Magnetization curves of an Ising model on the three-layer fcc(111) film, with J₁, J₁′ and J₁″

The infinite three-layer fcc(111) film consists of the integer points (x, y, z) with x − y ≡ z mod 3 and z = 0, 2 (type A) or 1 (type B), with metric R² = x² + xy + y² + 2z². Each site has a spin σ = ±1, and H = Σ J σᵢσⱼ, counting each pair once, with couplings labelled by symmetry class.

class | R² | example | pairs per site
1 | 3 | (0,0,0) to (1,1,0), A–A | 2
1′ | 3 | (0,0,0) to (1,0,1), A–B | 2
1″ | 3 | (1,0,1) to (0,2,1), B–B | 1

Bound the least energy per site E₀ at each magnetization M from 0 to 1, for (J₁, J₁′, J₁″) = (−5, 4, 5), (5, 4, 4) and (6, 1, 3).

With spatial averages M = ⟨σ⟩ and C = ⟨σᵢσⱼ⟩, the energy per site is E = 2J₁C₁ + 2J₁′C₁′ + J₁″C₁″. An inequality that holds in every state of a small cluster can be averaged over all the cluster's symmetry images. That makes it a linear constraint on these moments in any configuration, periodic or not. Below, a, b, c, … are the values on a cluster's sites, in order, and brackets give the classes of their pairs. Coexisting domains of two structures attain the chord between their points (M, E). Kanamori's method proves a chord to be E₀ by writing E minus the chord as a sum of nonnegative terms. Overall M = (2M_A + M_B)/3.

For (−5, 4, 5), E = −10C₁ + 8C₁′ + 5C₁″. A search of periodic cells suggests these structures, with moments (M_A, M_B, C₁, C₁′, C₁″):
I: σ = +1 only where 3x + z ≡ 1, 4 mod 9 (9-site cell); (−1, 1/3, 1, −1/3, −1/3); M = −5/9, E = −43/3
II: σ = −1 only where 3x + z ≡ 1, 4 mod 9 (9-site cell); (1, −1/3, 1, −1/3, −1/3); M = 5/9, E = −43/3
III: σ = −1 only where 3x + z ≡ 1 mod 9 (9-site cell); (1, 1/3, 1, 1/3, −1/3); M = 7/9, E = −9
IV: σ = +1 everywhere; (1, 1, 1, 1, 1); M = 1, E = 3

On the equilateral triangle a (1,0,1), b (2,1,1), c (0,2,1) [types BBB; all pairs in class 1″], ⟨(a+b+c)²⟩ = 3 + 6C₁″ ≥ 1, as the sum is odd, so L₁ = 1 + 3C₁″ ≥ 0.
On the equilateral triangle a (0,0,0), b (0,−1,1), c (1,0,1) [types ABB; ab, ac in class 1′; bc in 1″], (a+b+c)² ≥ 1 gives L₂ = 1 + 2C₁′ + C₁″ ≥ 0.
Chord I–II is exact, as E + 43/3 = (1/3)L₁ + 4L₂ + 10(1 − C₁) ≥ 0.
On (0,0,0), (1,0,1) [types AB; in class 1′], L₃ = ⟨(1−a)(1−b)⟩ = 1 − M_A − M_B + C₁′ ≥ 0.
Chord II–III is exact, as E − (24M − 83/3) = (5/3)L₁ + 8L₃ + 8(1 − M_A) + 10(1 − C₁) ≥ 0.
On (1,0,1), (0,2,1) [types BB; in class 1″], L₄ = ⟨(1−a)(1−b)⟩ = 1 − 2M_B + C₁″ ≥ 0.
Chord III–IV is exact, as E − (54M − 51) = 8L₃ + 5L₄ + 28(1 − M_A) + 10(1 − C₁) ≥ 0.

So in a field, with energy E − hM, M = 5/9 for 0 < h < 24, M = 7/9 for 24 < h < 54 and M = 1 for h > 54. A linear program at fixed M also bounds E₀, starting from the range that the one-site moments leave each term alone (Fréchet's inequalities). The table gives its bound at the M of II and III as larger clusters are admitted, and the worst gap there, relative to the 412/27 by which II beats a random arrangement with the same M, which has E = 25/27.

M | 5/9 | 7/9 | gap
each term alone (Fréchet) | −49/3 | −9 | 13%
plus L on ≤ 3 sites | −43/3 | −9 | 0

For (5, 4, 4), E = 10C₁ + 8C₁′ + 4C₁″. The candidates are:
V: σ = −1 only where x + y ≡ 0 mod 2 (6-site cell); (0, 0, −1/3, −1/3, −1/3); M = 0, E = −22/3
VI: σ = −1 only where 3x + z ≡ 0, 1, 8 mod 9 (9-site cell); (1/3, 1/3, −1/3, 1/9, −1/3); M = 1/3, E = −34/9
VII: σ = −1 only at (0,0,0), (0,2,1), (2,0,2), with periods (2,2,0), (−2,4,0) (12-site cell); (1/2, 1/2, 0, 0, 0); M = 1/2, E = 0
III: M = 7/9, E = 34/3
IV: M = 1, E = 22

On (2,−1,0), (0,0,0), (1,1,0) [types AAA; all pairs in class 1], (a+b+c)² ≥ 1 gives L₅ = 1 + 3C₁ ≥ 0.
On the regular tetrahedron a (2,−1,0), b (0,0,0), c (1,1,0), d (1,0,1) [types AAAB; ab, ac, bc in 1; ad, bd, cd in 1′], ⟨(a+b+c+d−1)²⟩ = 5 − 6M_A − 2M_B + 6C₁ + 6C₁′ ≥ 1, so L₆ = 2 − 3M_A − M_B + 3C₁ + 3C₁′ ≥ 0.
On the regular tetrahedron a (0,0,0), b (0,−1,1), c (1,0,1), d (−1,1,1) [types ABBB; ab, ac, ad in 1′; bc, bd, cd in 1″], ⟨(a+b+c+d−1)²⟩ = 5 − 2M_A − 6M_B + 6C₁′ + 6C₁″ ≥ 1, so L₇ = 2 − M_A − 3M_B + 3C₁′ + 3C₁″ ≥ 0.
Chord V–VI is exact, as E − ((32/3)M − 22/3) = (8/9)L₁ + (10/9)L₅ + (20/9)L₆ + (4/9)L₇ ≥ 0.
On (0,0,0), (1,1,0) [types AA; in class 1], L₈ = ⟨(1−a)(1−b)⟩ = 1 − 2M_A + C₁ ≥ 0.
Chord VI–VII is exact, as E − ((68/3)M − 34/3) = (5/3)L₄ + (17/9)L₆ + (7/9)L₇ + (13/3)L₈ ≥ 0.
Chord VII–III is exact, as E − ((204/5)M − 102/5) = (34/5)L₃ + (14/5)L₄ + (2/5)L₇ + 10L₈ ≥ 0.
Chord III–IV is exact, as E − (48M − 26) = 8L₃ + 4L₄ + 10L₈ + 4(1 − M_A) ≥ 0.
So M = 0 for 0 < h < 32/3, M = 1/3 for 32/3 < h < 68/3, M = 1/2 for 68/3 < h < 204/5, M = 7/9 for 204/5 < h < 48 and M = 1 for h > 48. At M = 0 the linear program's bound, with Fréchet's inequalities always kept, drops from −22/3 to −26/3 without L₅. No other single L matters there.

For (6, 1, 3), E = 12C₁ + 2C₁′ + 3C₁″. The candidates are:
V: M = 0, E = −17/3
VI: M = 1/3, E = −43/9
VIII: σ = −1 only where 3x + z ≡ 0, 2 mod 9 (9-site cell); (1/3, 1, −1/3, 1/3, 1); M = 5/9, E = −1/3
IV: M = 1, E = 17

Chord V–VI is exact, as E − ((8/3)M − 17/3) = (8/9)L₁ + (31/9)L₅ + (5/9)L₆ + (1/9)L₇ ≥ 0.
Chord VI–VIII is exact, as E − (20M − 103/9) = 3L₄ + (13/9)L₅ + (2/3)L₆ + (17/3)L₈ ≥ 0.
Chord VIII–IV is exact, as E − (39M − 22) = 2L₃ + 3L₄ + 12L₈ + 5(1 − M_B) ≥ 0.
So M = 0 for 0 < h < 8/3, M = 1/3 for 8/3 < h < 20, M = 5/9 for 20 < h < 39 and M = 1 for h > 39. At M = 1/3 the linear program's bound drops from −43/9 to −45/7 without L₅. No other single L matters there.

The searches whose results were kept took under 0.01 s, with candidate clusters and inequalities already listed.